Width of the first band of the optical superlattice −1.5 cos 2x − 4 cos 4x

An atom on the infinite line has H = −d²/dx² + V with V = −1.5 cos 2x − 4 cos 4x, of period π, in recoil units. Bound the width of band 1, counting the lowest as 1.

Bounds are rounded outwards (lower ones down, upper ones up). Percentages, and bounds on the width for this V, come from the printed numbers.

V is even, so by Floquet theory gap n lies between the levels aₙ and bₙ that grow out of cos nx and sin nx. Band 1 runs from a₀ to min(a₁, b₁), and bounding all three as below shows that these are a₀ and a₁. Adding the amplitudes gives V ≥ v = −5.5.

a₀ is the lowest level among 1, cos 2x, cos 4x, …, where
V × 1 = −1.5 cos 2x − 4 cos 4x
V cos 2x = −0.75 − 2 cos 2x − 0.75 cos 4x − 2 cos 6x
V cos 4x = −2 − 0.75 cos 2x − 0.75 cos 6x − 2 cos 8x
Twice the mean of f(H − E)g, for f and g up to cos 4x, is the matrix

  [−2E, −1.5, −4]
  [−1.5, 2 − E, −0.75]
  [−4, −0.75, 16 − E]

At E = −0.953 its pivots in Gaussian elimination (exact in sign) are 1.91, 1.77 and −0.0136. As one is negative, min–max gives a₀ < −0.953. On the omitted waves H − E ≥ q² + v − E, where q ≥ 6 is the wave number. So the Schur complement is at least the matrix minus Σ uuᵀ/(q² + v − E), with u each wave's column of couplings. For the lower bound take E = −0.981:

omitted | u | denominator
cos 6x | (0, −2, −0.75) | 36 − 5.5 + 0.981 = 31.481
cos 8x | (0, 0, −2) | 64 − 5.5 + 0.981 = 59.481

The entries that change are
(2, 2): 2.981 − 4/31.481 ≈ 2.8539
(2, 3): −0.75 − 1.5/31.481 ≈ −0.7976
(3, 3): 16.981 − 0.5625/31.481 − 4/59.481 ≈ 16.8959

The pivots become 1.96, 1.71 and 0.0324. As none is negative, a₀ ≥ −0.981.

a₁ is the lowest level among cos x, cos 3x, cos 5x, …, where
V cos x = −0.75 cos x − 2.75 cos 3x − 2 cos 5x
V cos 3x = −2.75 cos x − 0.75 cos 5x − 2 cos 7x
V cos 5x = −2 cos x − 0.75 cos 3x − 0.75 cos 7x − 2 cos 9x
Up to cos 5x the matrix is

  [0.25 − E, −2.75, −2]
  [−2.75, 9 − E, −0.75]
  [−2, −0.75, 25 − E]

At E = −0.718 its pivots are 0.968, 1.91 and −0.124. As one is negative, a₁ < −0.718. For the lower bound take E = −0.728:

omitted | u | denominator
cos 7x | (0, −2, −0.75) | 49 − 5.5 + 0.728 = 44.228
cos 9x | (0, 0, −2) | 81 − 5.5 + 0.728 = 76.228

The entries that change are
(2, 2): 9.728 − 4/44.228 ≈ 9.63756
(2, 3): −0.75 − 1.5/44.228 ≈ −0.78392
(3, 3): 25.728 − 0.5625/44.228 − 4/76.228 ≈ 25.66281

The pivots become 0.978, 1.90 and 0.0195. As none is negative, a₁ ≥ −0.728.

So 0.225 ≤ a₁ − a₀ ≤ 0.263. With other numbers of waves in each sector:

waves | a₀ | a₁ | uncertainty/width | time
1 | [−2.3, 0.1] | [−1.5, 0.3] | 1684% | 2 ms
2 | [−1.20, −0.45] | [−0.78, −0.54] | 397% | 2 ms
3 | [−0.981, −0.953] | [−0.7279, −0.7188] | 15% | 2 ms
4 | [−0.9766, −0.9743] | [−0.72695, −0.72653] | 1.1% | 2 ms
5 | [−0.976342, −0.976311] | [−0.7269209, −0.7269145] | 0.015% | 2 ms
6 | [−0.97633983, −0.97633888] | [−0.72692055, −0.72692042] | 0.00043% | 2 ms

The width therefore lies in [0.24941833, 0.24941941], about 25% of the free value 1 − 0.

A band's Wannier function is centred on x = 0 if its two edges have the same parity, and on π/2 otherwise (Kohn, Zak). Certified with up to 24 waves, and rounded outwards:

band | bottom | top | centre
1 | a₀ ≥ −0.98 | a₁ ≤ −0.72 | 0
2 | b₁ ≥ 1.39 | a₂ ≤ 2.35 | π/2
3 | b₂ ≥ 5.80 | b₃ ≤ 9.04 | 0

Changing one amplitude:

amplitude of cos 4x | width of band 1
4 | [0.519, 0.520]
0 | [0.451, 0.452]
−2 | [0.353, 0.354]
−4 | [0.249, 0.250]
−8 | [0.102, 0.103]
−12 | [0.0382, 0.0383]